Rydberg blockade on a 22-site patch of the triangular lattice, at detuning Δ = 2

22 atoms sit on a triangular grid of spacing 1 (dots are empty):
 .   .   .   1   .   .   .
   .   2   3   4   5   .
 .   .   6   7   8   9  10
   .   .  11  12   .   .
13  14  15  16  17   .   .
   .  18  19  20  21   .
 .   .   .  22   .   .   .
A radius of 1.3 blockades 41 pairs. No such pair may be doubly excited. In units of half the Rabi frequency, H = −Σ σˣᵢ − Δk on the allowed configurations, where k counts excited atoms and Δ = 2. Bound the lowest energy E₀.

Bounds, including those on Hψ/ψ, ⟨k⟩ and the cliques' levels, are rounded outwards (lower ones down, upper ones up). Widths come from the printed bounds.

Keeping the blockade only inside the cliques {1,3,4}, {2}, {5,8,9}, {6,7,11}, {10}, {12,16,17}, {13}, {14,15,18}, {19,20,22}, {21} enlarges the space, which can only lower the energy. Each clique is then a superatom whose drive grows as √size, with lowest level −(2 + √(4 + 4×3))/2 = −3 and −(2 + √(4 + 4×1))/2 > −2.415, so E₀ ≥ −6×3 − 4×2.415 = −27.66.

Off-diagonal elements are ≤ 0, so E₀ ≥ min Hψ/ψ for any ψ > 0 (Barta). The N(k) configurations with k excitations leave at most F(k) atoms free to be excited. Take ψ = 1.24ᵏ. Then Hψ/ψ (last column) is lowest for an excited set that leaves the most free:
k | N | such a set | its free atoms | F | −k/1.24 − 2k − 1.24F ≥
0 | 1 | {} | {1…22} | 22 | −27.28
1 | 22 | {10} | {1…8,11…22} | 20 | −27.61
2 | 190 | {10,13} | {1…8,11,12,15…22} | 18 | −27.94
3 | 838 | {1,2,10} | {5,7,8,11…22} | 15 | −27.02
4 | 2063 | {1,2,5,10} | {7,11…22} | 13 | −27.35
5 | 2914 | {1,2,5,10,13} | {7,11,12,15…22} | 11 | −27.68
6 | 2350 | {1,2,5,7,10,13} | {15…22} | 8 | −26.76
7 | 1046 | {1,2,5,10,13,18,22} | {7,11,12,16,17,21} | 6 | −27.09
8 | 241 | {1,2,5,10,13,18,21,22} | {7,11,12,16} | 4 | −27.42
9 | 26 | {1,2,5,7,10,13,16,18,21} | {22} | 1 | −26.5
10 | 1 | {1,2,5,7,10,13,16,18,21,22} | {} | 0 | −28.07
So this ψ gives E₀ ≥ −28.07. From above, ψ = 3.5ᵏ weights the rows by N×12.25ᵏ, mostly k = 6 (1.9%), k = 7 (10.5%), k = 8 (29.7%), k = 9 (39.2%) and k = 10 (18.5%). The unrounded weights give ⟨k⟩ ≥ 8.611, so E₀ ≤ −(2 + 2/3.5)⟨k⟩ ≤ −22.14.

Now let ψ be any function of k. Barta gives E₀ ≥ −27.1 if every ratio r(k) = ψ(k+1)/ψ(k) has F(k)r(k) ≤ 27.1 − 2k − k/r(k−1). Rounding each down:
  r(0) = 27.1/22 → 1.231
  r(1) = (27.1 − 2 − 1/1.231)/20 → 1.214
  r(2) = (27.1 − 4 − 2/1.214)/18 → 1.191
  r(3) = (27.1 − 6 − 3/1.191)/15 → 1.238
  r(4) = (27.1 − 8 − 4/1.238)/13 → 1.22
  r(5) = (27.1 − 10 − 5/1.22)/11 → 1.181
  r(6) = (27.1 − 12 − 6/1.181)/8 → 1.252
  r(7) = (27.1 − 14 − 7/1.252)/6 → 1.251
  r(8) = (27.1 − 16 − 8/1.251)/4 → 1.176
  r(9) = (27.1 − 18 − 9/1.176)/1 → 1.446
and finally 27.1 − 20 − 10/1.446 ≈ 0.18 ≥ 0. This is a tridiagonal eigenproblem with squared off-diagonals (k+1)F(k) = 22, 40, 54, 60, 65, 66, 56, 48, 36, 10. Rayleigh's upper bound replaces F(k) by its mean (k+1)N(k+1)/N(k), giving 22, 2²×190/22 ≈ 34.5, 3²×838/190 ≈ 39.7, 4²×2063/838 ≈ 39.4, 5²×2914/2063 ≈ 35.3, 6²×2350/2914 ≈ 29.0, 7²×1046/2350 ≈ 21.8, 8²×241/1046 ≈ 14.7, 9²×26/241 ≈ 8.74, 10²×1/26 ≈ 3.85.

Or each excited atom brings its own factor:
atoms | neighbours | factor | true occupation ≈
10, 13 | 10: {9} | 1.95 | 0.85
1, 22 | 1: {3,4} | 1.89 | 0.85
2, 21 | 2: {3,6} | 1.84 | 0.84
5, 18 | 5: {4,8,9} | 1.78 | 0.83
9, 14 | 9: {5,8,10} | 0.56 | 0.003
6, 17 | 6: {2,3,7,11} | 0.7 | 0.01
3, 20 | 3: {1,2,4,6,7} | 0.33 | 0.0002
4, 19 | 4: {1,3,5,7,8} | 0.55 | 0.0002
8, 15 | 8: {4,5,7,9,12} | 0.7 | 0.01
11, 12 | 11: {6,7,12,15,16} | 0.7 | 0.01
7, 16 | 7: {3,4,6,8,11,12} | 1.73 | 0.81
Of the 9692 configurations, none is worse than the first of these three:
  {1,2,8,10,11,14,17,19} excited, none free: −16 − 1/1.89 − 1/1.84 − 3/0.7 − 1/1.95 − 1/0.56 − 1/0.55 ≥ −25.476
  {1,2,8,10,11,13,17,18,22} excited, none free: −18 − 2/1.89 − 1/1.84 − 3/0.7 − 2/1.95 − 1/1.78 ≥ −25.475
  {10,13} excited, {1…8,11,12,15…22} free: −4 − 2/1.95 − 2×1.89 − 2×1.84 − 2×0.33 − 2×0.55 − 2×1.78 − 6×0.7 − 2×1.73 ≥ −25.466
So E₀ ≥ −25.476, against −28.07 with one factor.

Barta's and Rayleigh's bounds, each optimized separately, with parameters counted after symmetry and widths relative to the 4.2216 that driving provably gains below −20:
  ψ(k), from the two tridiagonal eigenvalues (10 parameters): [−27.0906, −22.2599], 114%
  a factor per excited atom (11 parameters, 0.1 s): [−25.4555, −24.2146], 29%
  × a function of k (20 parameters, 0.1 s): [−24.8962, −24.2155], 16%
  × a factor per free atom (28 parameters, 0.8 s): [−24.2933, −24.2212], 1.7%
  × pair factors at distance 2 in the blockade graph (54 parameters, 5 s): [−24.2515, −24.2214], 0.71%
  eigenvector (all 9692 configurations): [−24.2217, −24.2216]

Elsewhere ψ(k) gives [−4.93, −4.47] at Δ = −4, [−14.63, −11.18] at Δ = 0 and [−200.52, −200.19] at Δ = 20. For large Δ the ends approach −10Δ − 10/Δ and −10Δ − 3.85/Δ.